A one-dimensional cluster A₅B with contact forces

The real line holds five bosons A of mass 5 and one particle B of mass 3. H = Σpᵢ²/2mᵢ + Σgᵢⱼδ(xᵢ − xⱼ) over 15 pairs (ħ = 1), where g(AA) = −1 and g(AB) = −2. Is A₅B stable, and where is the bottom E of its spectrum?

Decimal bounds, including those on the margin of stability, are rounded outwards (lower ones down, upper ones up). Percentages come from the printed bounds.

A pair of reduced mass μ has the cusp exp(−κ|x|), with κ = −μg: κ(AA) = 1 × 5/2 = 5/2 and κ(AB) = 2 × 15/8 = 15/4. So A₂ is bound at −½ × 5/2 × 1 = −5/4 and AB is bound at −½ × 15/4 × 2 = −15/4.

Hall–Post: the internal kinetic energy is the sum of the pairs' relative ones with weights (mᵢ + mⱼ)/28, and each weight divides that pair's energy. That gives E ≥ −10 × (5/4)/(5/14) − 5 × (15/4)/(2/7) = −805/8 = −100.6250.

Barta: E is at least the least Hψ/ψ of any positive ψ. The product ψ of the 15 cusps cancels every δ, and decays in each gap at the rate a = Σκ of the pairs spanning it. With vᵢ = −∂ᵢ ln ψ/mᵢ, the three orderings up to reflection have
ordering | a | v | Hψ/ψ = −Σ½mv² | probability
AAAAAB | 55/4, 45/2, 105/4, 25, 75/4 | −11/4, −7/4, −3/4, 1/4, 5/4, 25/4 | −605/32 − 245/32 − 45/32 − 5/32 − 125/32 − 1875/32 = −725/8 | 33/128
AAAABA | 55/4, 45/2, 105/4, 25, 55/4 | −11/4, −7/4, −3/4, 1/4, 15/4, 11/4 | −605/32 − 245/32 − 45/32 − 5/32 − 675/32 − 605/32 = −545/8 | 45/128
AAABAA | 55/4, 45/2, 105/4, 45/2, 55/4 | −11/4, −7/4, −3/4, 5/4, 7/4, 11/4 | −605/32 − 245/32 − 45/32 − 75/32 − 245/32 − 605/32 = −455/8 | 25/64
The least value, in AAAAAB, proves E ≥ −725/8 = −90.6250. The probabilities go as 1/Πa, and averaging gives E ≤ −2225/32 ≤ −69.5312.

The v need not be a gradient. Squaring ∂ᵢ + mᵢvᵢ proves E ≥ −max Σ½mv² whenever the separation speeds of two neighbours, before and after their exchange, add up to at least −2g: 2 for AA and 4 for AB. The optimum rounds to this, with v reversed and negated in mirror images.
ordering | v | Σ½mv²
AAAAAB | −2.63, −1.63, −0.63, 0.37, 1.37, 5.22 | 70.83385
AAAABA | −2.79, −1.79, −0.79, 0.21, 3.14, 3.29 | 70.99065
AAABAA | −2.95, −1.95, −0.95, 1.05, 2.12, 3.12 | 70.7445
In AAAAAB, for instance, AA has 2 × 1 = 2 and AB has 3.85 + 0.15 = 4 with AAAABA. Hence E ≥ −70.99065.

For an upper bound, let the rate in a gap depend freely on the two groups that it separates: a = 14.6 for A–A₄B, 16.4 for B–A₅, 23.6 for A₂–A₃B, 24.5 for AB–A₄ and 26.8 for A₃–A₂B.
ordering | probability | v | Σ½mv² | contacts Σga
AAAAAB | 0.3040 | −2.92, −1.8, −0.64, 0.46, 1.62, 82/15 | 82.36 | −14.6 − 23.6 − 26.8 − 24.5 − 32.8 = −122.3
AAAABA | 0.3415 | −2.92, −1.8, −0.64, 0.46, 3.3, 2.92 | 68.62 | −14.6 − 23.6 − 26.8 − 49 − 29.2 = −143.2
AAABAA | 0.3545 | −2.92, −1.8, −0.64, 16/15, 1.8, 2.92 | 61.56 | −14.6 − 23.6 − 53.6 − 47.2 − 14.6 = −153.6
The unrounded entries give E ≤ −70.2390, and sums of 3, 8 and 24 such functions, which lack in–out correlation between identical particles, give −70.2630, −70.3035 and −70.3187 (1.1 s).

Against E ≤ −70.3187, relative gaps are 43% for Hall–Post, 29% for Barta and 0.76% for the unrounded v, whose bound is −70.8564 (10 ms). Uncertified, the optimum's multipliers (and the trial state) give probability 0.325 (0.350) to AAABAA, 0.330 (0.341) to AAAABA and 0.345 (0.309) to AAAAAB, while ⟨δ⟩ is 6.70 (6.80) for AA and 7.48 (7.27) for AB.

The same bound on the fragments gives thresholds of at least −43.8306 for A + A₄B, at least −25.7139 for A₂ + A₃B, −25 for B + A₅, at least −16.5139 for A₃ + A₂B and −65/4 for AB + A₄. So A₅B is stable, by at least 26.4881, or about 38% of |E|.